CF₃ torsion in trifluoronitromethane: the A–E splitting

The CF₃ group of trifluoronitromethane (SMILES O=[N+]([O-])C(F)(F)F) turns about its C–N bond. In cm⁻¹, on 2π-periodic functions,

H = −0.633 d²/dφ² + V, V = 18(1 − cos 6φ)/2.

V was fitted to MP2/def2-TZVP energies along a relaxed scan, and F = 0.633 comes from the reduced moment of inertia; the rounded numbers define H.

H mixes the waves exp(imφ) only within a class of m modulo 6. Let E_A and E_E be the lowest levels for m ≡ 0 and m ≡ 1, and bound δ = E_E − E_A. All claims are about this model, not about experiment.

Bounds, including derived ones and any figure marked "at least", are rounded outwards (lower ones down, upper ones up). Widths and ratios come from the printed numbers.

With c = cos 6φ, V = 9 − 9c ≥ 0. The positive function exp(bc) has local energy Hψ/ψ = V + 22.788(bc − b²(1 − c²)). At b = 0.3 that is 6.94908 − 2.1636c + 2.05092c², least at c = 0.527, so by Barta's inequality both levels are at least 6.378.

In plane waves the diagonal is 0.633m² + 9, and m is coupled to m ± 6 by −4.5. For E_E keep the 3 waves m = −5, 1, 7, whose diagonal entries are 24.825, 9.633, 40.017. The lowest eigenvector of this block is about (0.253, 0.958, 0.134), and gives E_E ≤ 7.8138.

Since V ≥ 0 and E_E ≤ 7.9, on the omitted waves H − E_E is at least the diagonal matrix 0.633m² − 7.9, which is 68.693 at m = −11 and 99.077 at m = 13, and larger beyond. Eliminating them (a Schur complement) therefore takes at most Σₘ H_am H_mb/(0.633m² − 7.9) from the block, as a matrix in a and b. The corners lose 4.5²/68.693 = 0.29479 at m = −5 and 4.5²/99.077 = 0.20439 at m = 7. With 7.7908 subtracted from its diagonal, the lowered block has the positive pivots 16.74, 0.6325, 0.0050. So E_E ≥ 7.7908.

Keeping more waves of least |m| in each class gives:

waves | E_A | E_E | δ | width/final δ | time
1 | [6.0, 9.0] | [5.3, 9.7] | [−3.7, 3.7] | 16 | 4 ms
3 | [7.3277, 7.3433] | [7.7908, 7.8138] | [0.447, 0.487] | 0.086 | 10 ms
5 | [7.329233, 7.329249] | [7.793452, 7.793481] | [0.464203, 0.464248] | 9.7×10⁻⁵ | 20 ms

Barta's bound misses E_A by 0.95, or 2.0 times δ, and the Schur bound overtakes it with 3 waves. The two levels' brackets separate with 3 waves. For trifluoronitromethane the splitting is 13.916 to 13.918 GHz, 0.733 of the free rotor's value 0.633 cm⁻¹.

Changing one thing at a time:

change | waves | E_A | δ | lower end/0.464203
coefficient 18 lowered to 15 | 5 | [6.3190, 6.3192] | [0.5065, 0.5066] | 1.09
coefficient 18 raised to 21 | 7 | [8.2702, 8.2703] | [0.4215, 0.4216] | 0.908

Second-order perturbation theory in the coupling 4.5 gives 0.633 − (4.5²/0.633)(1/24 + 1/48 − 2/36) = 0.4108, which is too low by at least 0.053.

Gaps and ratios use the printed bounds unless stated. Intermediate decimals and uncertified values are each rounded from full precision. The final splitting is the row with 5 waves.